Spin conditions in density-matrix bounds: vinylallene (C₅H₆) with its C2–C3–C5–H5 dihedral at 20°, (6e, 6o)

The model geometry is Cs, with these bond lengths in Å: C1–C2 1.33; C2–C3 1.45; C3–C4 1.31; C4–C5 1.29; C1–H1 1.08; C1–H2 1.08; C2–H3 1.08; C3–H4 1.08; C5–H5, C5–H6 1.08. Angles: C3–C4–C5 180°, C4–C3–C2 123°, C1–C2–C3 123°, H4–C3–C2 117°, H3–C2–C3 116°, H1–C1–C2 122°, H2–C1–C2 122°, H5–C5–C4 122°. Dihedrals: H5–C5–C3–C2 −90°, C4–C3–C2–C1 180°, H4–C3–C2–C1 0°, H3–C2–C3–C4 0°, H1–C1–C2–C3 0°, H2–C1–C2–C3 180°. From there the two halves turn rigidly about C3–C5, until the dihedral C2–C3–C5–H5 is 20°. H is the Coulomb Hamiltonian of 6 electrons in the 6 natural orbitals of a CASSCF/6-31G solution, averaged equally over triplet and singlet, with 15 inner orbitals kept full. This finite model is defined by its integrals in double precision, and its lower bounds say nothing about the continuum.

Orbitals (main atomic weights):
1: π(C–C); C4 2p 29%, C3 2p 27%, C2 2p 21%
2: π(C1–C2, C4–C5); C1 2p 31%, C2 2p 28%, C4 2p 21%
3: nonbonding; C4 2p 38%, C3 2p 25%, C5 2p 20%
4: nonbonding; C4 2p 46%, C3 2p 20%, C5 2p 16%
5: π*(C1–C2, C4–C5); C1 2p 30%, C2 2p 29%, C4 2p 22%
6: π*(C–C); C4 2p 28%, C3 2p 27%, C2 2p 22%

The determinant Φ with occupations |221100⟩ and unpaired spins up lies at −192.5936 hartree. E is H's lowest triplet eigenvalue, in millihartree (mEh) from there, and −E will be called the correlation energy. How much does each way of imposing the spin tighten the lower bound, and can the bounds order the triplet and the singlet of this H?

Energy bounds are rounded outwards (lower ones down, upper ones up). The gaps and percentages that follow come from the printed numbers.

⟨H⟩ is linear in the one- and two-electron density matrices (the moments), so its minimum under conditions that every state obeys is a lower bound, here certified in interval arithmetic. The minimizing moments are called the optimum. With annihilators a, occupations n = a†a and their total N, ⟨B†B⟩ ≥ 0 for any linear combination B of monomials aa (D), a†a† (Q) or a†a (G). For aaa (T1) or a†aa (T2), the three-electron terms cancel in ⟨B†B + BB†⟩ ≥ 0. T2′ is ⟨B†B + CC†⟩ ≥ 0, where C is of type a†aa and B adds single annihilators to it.

Full CI (189 triplet functions) gives a state Ψ with the leading weights |221100⟩ 0.871, |212010⟩ 0.018, |211110⟩ 0.018, |111111⟩ 0.016, |201120⟩ 0.016, |121101⟩ 0.010 and occupations 1.932, 1.884, 1.013, 0.988, 0.117, 0.065. Ψ proves E ≤ −71.889 and is numerically exact, so a lower bound's gap to that is its own slack. The lowest singlet (led by |222000⟩ 0.762, |220200⟩ 0.116) is at most −103.658, the lowest quintet (led by |211110⟩ 0.756, |121101⟩ 0.089) is at most 123.5 and the lowest septet (led by |111111⟩ 1.00) is at most 418.8.

With only ⟨X(N − 6)⟩ = 0, for X = 1 or a†a, every spin is admitted, so the singlet caps the bound at −103.658. ⟨X(S_z − 1)⟩ = 0 admits every S ≥ 1. ⟨S²⟩ = 2 on spin-averaged moments admits mixtures, such as 2/3 singlet and 1/3 quintet (2/3×0 + 1/3×6 = 2). Those trial states give 2/3×(−103.658) + 1/3×123.5 ≈ −27.9, which is above E, so this mixture does no harm. One can also fix ⟨S²⟩ together with any S_z of the triplet. In the top component, S_z = 1, which is Ψ's and has 4 ↑ and 2 ↓ electrons, ⟨S₋S₊⟩ = 2 − 1×2 = 0, so ⟨XS₊⟩ = 0 as well.

Lower bounds on E, with gaps over the correlation energy (– was not run):
imposed | moments | DQG | DQG+T1 | DQG+T1+T2′ | seconds | ⟨S²⟩ at DQG
no spin | 372 | −113.0 (57%) | −105.6 (47%) | −103.9 (45%) | 0.2/0.3/1.7 | 0.10
S², averaged | 372 | −86.57 (20%) | −75.37 (4.8%) | −73.011 (1.6%) | 0.2/0.3/1.6 | 2.00
S_z = 1 alone | 948 | −74.56 (3.7%) | −72.166 (0.39%) | – | 0.9/1.4 | 2.00
S², S_z = 0 | 948 | −85.55 (19%) | −74.39 (3.5%) | – | 0.8/1.2 | 2.00
S², S_z = 1, S₊ | 948 | −74.52 (3.7%) | −72.150 (0.36%) | −71.908 (0.026%) | 0.8/1.3/8.0 | 2.00

The top component closes 82% of the averaged DQG gap. In a true triplet, the projection theorem gives that component's n↑, n↓ = n/2 ± 1/2 ⟨s·S⟩ for an orbital with occupation n and spin s. At the DQG optima (uncertified):
orbital | n↑, n↓ in Ψ | top component | averaged n | averaged ⟨s·S⟩ | implied n↑, n↓
1 | 0.979, 0.953 | 0.977, 0.953 | 1.915 | 0.029 | 0.972, 0.943
2 | 0.961, 0.923 | 0.960, 0.917 | 1.863 | 0.072 | 0.968, 0.896
3 | 0.972, 0.041 | 0.971, 0.044 | 1.111 | 0.894 | 1.003, 0.109
4 | 0.964, 0.024 | 0.961, 0.025 | 0.891 | 0.908 | 0.900, −0.009
5 | 0.079, 0.038 | 0.084, 0.039 | 0.138 | 0.068 | 0.103, 0.035
6 | 0.045, 0.020 | 0.046, 0.022 | 0.082 | 0.029 | 0.056, 0.027
No triplet has n₃↑ = 1.003 or n₄↓ = −0.009.

Even in the top component, the DQG optimum violates T1, for example on orbitals 1 [π(C–C)], 2 [π(C1–C2, C4–C5)], 5 [π*(C1–C2, C4–C5)] and 6 [π*(C–C)]. Take B₁ = a₆↓a₂↓a₁↑, B₂ = a₅↓a₂↓a₂↑ and B₃ = a₆↑a₂↓a₁↓ (braces are anticommutators).
rounded mean of | Ψ | DQG
{B₁†, B₁} = n₁↑n₂↓n₆↓ + (1−n₁↑)(1−n₂↓)(1−n₆↓) = 1 − n₁↑ − n₂↓ − n₆↓ + n₁↑n₂↓ + n₁↑n₆↓ + n₂↓n₆↓ | 0.0098 | 0.0098
{B₂†, B₂} = n₂↑n₂↓n₅↓ + (1−n₂↑)(1−n₂↓)(1−n₅↓) | 0.0104 | 0.0087
{B₃†, B₃} = n₁↓n₂↓n₆↑ + (1−n₁↓)(1−n₂↓)(1−n₆↑) | 0.0048 | 0.0034
{B₁†, B₂} = [n₂↓ + (1−n₂↓)]a†₁↑a†₆↓a₅↓a₂↑ = a†₁↑a†₆↓a₅↓a₂↑ | 0.0065 | 0.0080
{B₁†, B₃} = [n₂↓ + (1−n₂↓)]a†₁↑a†₆↓a₆↑a₁↓ = a†₁↑a†₆↓a₆↑a₁↓ | 0.0038 | 0.0048
{B₂†, B₃} = [n₂↓ + (1−n₂↓)]a†₂↑a†₅↓a₆↑a₁↓ = a†₂↑a†₅↓a₆↑a₁↓ | −0.0011 | −0.0003
For B = B₁ − B₂ − B₃, the last column gives ⟨B†B + BB†⟩ = 0.0098 + 0.0087 + 0.0034 − 2×0.0080 − 2×0.0048 − 2×0.0003 = −0.0043, against 0.0022 in Ψ. Alone, this 3×3 block gives E ≥ −74.47, closing 1.9% of the gap.

With averaged moments, the DQG optimum violates T1, for example on orbitals 2 [π(C1–C2, C4–C5)], 3, 4 [nonbonding] and 5 [π*(C1–C2, C4–C5)]. Take B₁ = a₅↑a₃↓a₂↑, B₂ = a₅↑a₄↓a₂↑ and B₃ = a₅↑a₄↑a₂↓.
rounded mean of | averaged Ψ | DQG
{B₁†, B₁} = n₂↑n₃↓n₅↑ + (1−n₂↑)(1−n₃↓)(1−n₅↑) = 1 − n₂↑ − n₃↓ − n₅↑ + n₂↑n₃↓ + n₂↑n₅↑ + n₃↓n₅↑ | 0.028 | 0.015
{B₂†, B₂} = n₂↑n₄↓n₅↑ + (1−n₂↑)(1−n₄↓)(1−n₅↑) | 0.027 | 0.013
{B₃†, B₃} = n₂↓n₄↑n₅↑ + (1−n₂↓)(1−n₄↑)(1−n₅↑) | 0.019 | 0.012
{B₁†, B₂} = [n₂↑n₅↑ − (1−n₂↑)(1−n₅↑)]a†₃↓a₄↓ = −(1 − n₂↑ − n₅↑)a†₃↓a₄↓ | −0.009 | −0.014
{B₁†, B₃} = [n₅↑ + (1−n₅↑)]a†₂↑a†₃↓a₄↑a₂↓ = a†₂↑a†₃↓a₄↑a₂↓ | 0.010 | 0.014
{B₂†, B₃} = [n₅↑ + (1−n₅↑)]a†₂↑a†₄↓a₄↑a₂↓ = a†₂↑a†₄↓a₄↑a₂↓ | −0.002 | 0.009
For B = B₁ + B₂ − B₃, the last column gives ⟨B†B + BB†⟩ = 0.015 + 0.013 + 0.012 − 2×0.014 − 2×0.014 − 2×0.009 = −0.034, against 0.040 in the averaged Ψ.

With averaged moments, the DQG optimum violates T2, for example on orbitals 2 [π(C1–C2, C4–C5)], 3, 4 [nonbonding] and 5 [π*(C1–C2, C4–C5)]. Take B₁ = a†₃↑a₅↑a₂↑, B₂ = a†₄↑a₅↑a₂↑ and B₃ = a†₄↓a₅↑a₂↓.
rounded mean of | averaged Ψ | DQG
{B₁†, B₁} = n₂↑(1−n₃↑)n₅↑ + (1−n₂↑)n₃↑(1−n₅↑) = n₃↑ − n₂↑n₃↑ + n₂↑n₅↑ − n₃↑n₅↑ | 0.031 | 0.015
{B₂†, B₂} = n₂↑(1−n₄↑)n₅↑ + (1−n₂↑)n₄↑(1−n₅↑) | 0.029 | 0.013
{B₃†, B₃} = n₂↓(1−n₄↓)n₅↑ + (1−n₂↓)n₄↓(1−n₅↑) | 0.021 | 0.012
{B₁†, B₂} = −[n₂↑n₅↑ − (1−n₂↑)(1−n₅↑)]a†₄↑a₃↑ = (1 − n₂↑ − n₅↑)a†₄↑a₃↑ | −0.011 | −0.013
{B₁†, B₃} = −[n₅↑ + (1−n₅↑)]a†₂↑a†₄↓a₃↑a₂↓ = −a†₂↑a†₄↓a₃↑a₂↓ | −0.010 | −0.014
{B₂†, B₃} = −[n₅↑ + (1−n₅↑)]a†₂↑a†₄↓a₄↑a₂↓ = −a†₂↑a†₄↓a₄↑a₂↓ | 0.002 | −0.009
For B = B₁ + B₂ + B₃, the last column gives ⟨B†B + BB†⟩ = 0.015 + 0.013 + 0.012 − 2×0.013 − 2×0.014 − 2×0.009 = −0.032, against 0.043 in the averaged Ψ.

The singlet is bounded with averaged moments and ⟨S²⟩ = 0. With the top component's bounds and the two trial energies, that encloses its height above the triplet.
conditions | singlet ≥ | at least | at most
DQG | −111.34 | −111.34 − (−71.889) = −39.451 | −103.658 − (−74.52) = −29.138
DQG+T1 | −105.123 | −105.123 − (−71.889) = −33.234 | −103.658 − (−72.150) = −31.508
DQG+T1+T2′ | −103.865 | −103.865 − (−71.889) = −31.976 | −103.658 − (−71.908) = −31.750
DQG proves that the singlet is the lower of the two in these orbitals, and the last rung pins the splitting to a width of 0.226, or 0.71% of the trial energies' difference.